A ground-state bootstrap for a spin-½ chain with XXZ, ZXX and X terms

Each site n ∈ ℤ has a spin ½, with Pauli matrices Xₙ, Yₙ, Zₙ, and

H = Σₙ [XₙXₙ₊₁Zₙ₊₂ + ZₙXₙ₊₁Xₙ₊₂ + 1.5 Xₙ].

Without a trial state, bound ⟨ZₙXₙ₊₁Xₙ₊₂⟩ and the energy per site, e, in every translation-invariant ground state.

Bounds are rounded outwards (lower ones down, upper ones up). Widths and percentages come from the printed bounds.

A ground state is stationary and no local operator A can lower its energy, so ⟨[H, A]⟩ = 0 and ⟨A†[H, A]⟩ ≥ 0. Here

[H, Xₙ] = 2i(Xₙ₋₂Xₙ₋₁Yₙ + YₙXₙ₊₁Xₙ₊₂),
[H, Yₙ] = 2i(1.5Zₙ − Xₙ₋₂Xₙ₋₁Xₙ + Zₙ₋₂Xₙ₋₁Zₙ + Xₙ₋₁ZₙZₙ₊₁ + Zₙ₋₁ZₙXₙ₊₁ − XₙXₙ₊₁Xₙ₊₂ + ZₙXₙ₊₁Zₙ₊₂),
[H, Zₙ] = 2i(−1.5Yₙ − Zₙ₋₂Xₙ₋₁Yₙ − Xₙ₋₁YₙZₙ₊₁ − Zₙ₋₁YₙXₙ₊₁ − YₙXₙ₊₁Zₙ₊₂).

A semidefinite program over locally translation-invariant density matrices on four spins gives only ⟨ZₙXₙ₊₁Xₙ₊₂⟩ ≤ 0.708. Each line adds one equation, or the real part of one inequality, rescaled and with its strings translated to the origin. It was picked for its gain and brevity, from up to 12 violated ones tried at that step. Its value at the previous optimum and the program's new bound follow.
- A = Y₁X₂ − iZ₁X₂: ⟨3X₁ + 2X₁Z₂ + 2Z₁X₂ + 2Z₁X₃ + 3X₁X₂Z₃ + 7Z₁X₂X₃ + 2X₁Z₂X₃X₄⟩ ≤ −3 (was 4.95), and now ⟨ZₙXₙ₊₁Xₙ₊₂⟩ ≤ 0.313.
- A = X₁ + X₂ − X₁X₂: ⟨X₁Z₃ + Z₁X₃ − 2X₁X₂Z₃ − 2Z₁X₂X₃ + X₁X₂Z₃X₄ + X₁Z₂X₃X₄⟩ ≥ 0 (was −0.92), and now ⟨ZₙXₙ₊₁Xₙ₊₂⟩ ≤ 0.291.
- A = Y₁ − iZ₁ − Y₁X₂: ⟨3X₁ − 8Z₁ − 6X₁X₂ + 4X₁Z₂ + 14X₁X₂Z₃ + 18Z₁X₂X₃ − 4Z₁X₂X₄ − 4X₁X₂Z₃X₄ − 4Z₁X₂X₃X₄⟩ ≤ −6 (was −4.01), and now ⟨ZₙXₙ₊₁Xₙ₊₂⟩ ≤ 0.271.
- A = 2X₁ − X₁X₂ + iY₁X₂: ⟨5X₁ − 8X₁X₂ + 8Z₁X₃ − 16X₁X₂Z₃ − 20Z₁X₂X₃ + 8X₁X₂X₄ + 8X₁X₂Z₃X₄ − 4Z₁Z₂X₃X₄⟩ ≥ 0 (was −2.33), and now ⟨ZₙXₙ₊₁Xₙ₊₂⟩ ≤ 0.267.

Starting afresh from e ≤ 2.277:
- A = Z₁Y₂ − 2iZ₁Z₂: ⟨15X₁ + 6X₁X₂ + 4X₁Z₂ + 4Z₁X₃ + 9X₁X₂Z₃ + 11Z₁X₂X₃ + 4Z₁X₂X₃X₄⟩ ≤ −6 (was 31.96), and now e ≤ 0.294.
- A = X₁Y₂ − 2iX₁Z₂: ⟨15X₁ + 8X₁Z₂ + 8Z₁X₂ + 8X₁Z₃ + 32X₁X₂Z₃ + 12Z₁X₂X₃ + 8X₁X₂Z₃X₄⟩ ≤ −12 (was 11.52), and now e ≤ 0.060.
- A = Y₁Z₂ − iZ₁Z₂: ⟨6X₁ + 3X₁X₂ + 2Z₁X₂ + 2X₁Z₃ + 5X₁X₂Z₃ + 3Z₁X₂X₃ + 2X₁X₂X₃Z₄⟩ ≤ −3 (was 0.14), and now e ≤ −0.004.
The short conditions tried left ⟨ZₙXₙ₊₁Xₙ₊₂⟩ ≥ −0.708 almost or wholly unchanged.

The state may be averaged over complex conjugation and over the Pauli strings that commute with H, which settles many equations. With the remaining ones that fit the window (for single strings A within it), and the inequalities of all A on k adjacent spins, the bounds are as follows. Widths are those of e, relative to the estimate |e| ≈ 2.16155 from the trial state below.

spins | k | equations | ⟨ZₙXₙ₊₁Xₙ₊₂⟩ | e | width / |e| | time
3 | 1 | 1 | −1 to 0.609 | −2.501 to 0.459 | 137% | 0.06 s
4 | 2 | 5 | −0.705 to 0.133 | −2.277 to −0.494 | 82% | 0.1 s
5 | 3 | 22 | −0.480 to −0.381 | −2.1758 to −1.438 | 34% | 2 s
6 | 3 | 94 | −0.457 to −0.401 | −2.166 to −1.737 | 20% | 30 s

A matrix-product state of bond dimension 32 has ⟨ZₙXₙ₊₁Xₙ₊₂⟩ = −0.4463 and proves e ≤ −2.16155. On five spins:

conditions | ⟨ZₙXₙ₊₁Xₙ₊₂⟩
equations only | −0.541 to 0.541
equations, k = 1 | −0.541 to 0.321
equations, k = 2 | −0.520 to 0.074
equations, k = 3 | −0.480 to −0.381
e ≤ −2.16155 only | −0.493 to −0.423
equations, k = 3, e ≤ −2.16155 | −0.470 to −0.443

The interval from commutators, of width 0.099, is 1.4 times wider than the one from the trial energy, of width 0.070. On five spins positivity alone gives e ≥ −2.1770, and commutators raise that to −2.1758, closing about 8% of its gap to −2.16155. Without a trial state, the best bounds are −0.457 ≤ ⟨ZₙXₙ₊₁Xₙ₊₂⟩ ≤ −0.401 and −2.166 ≤ e ≤ −1.737. They come from the first table's row for six spins. The programs' certificates are not printed.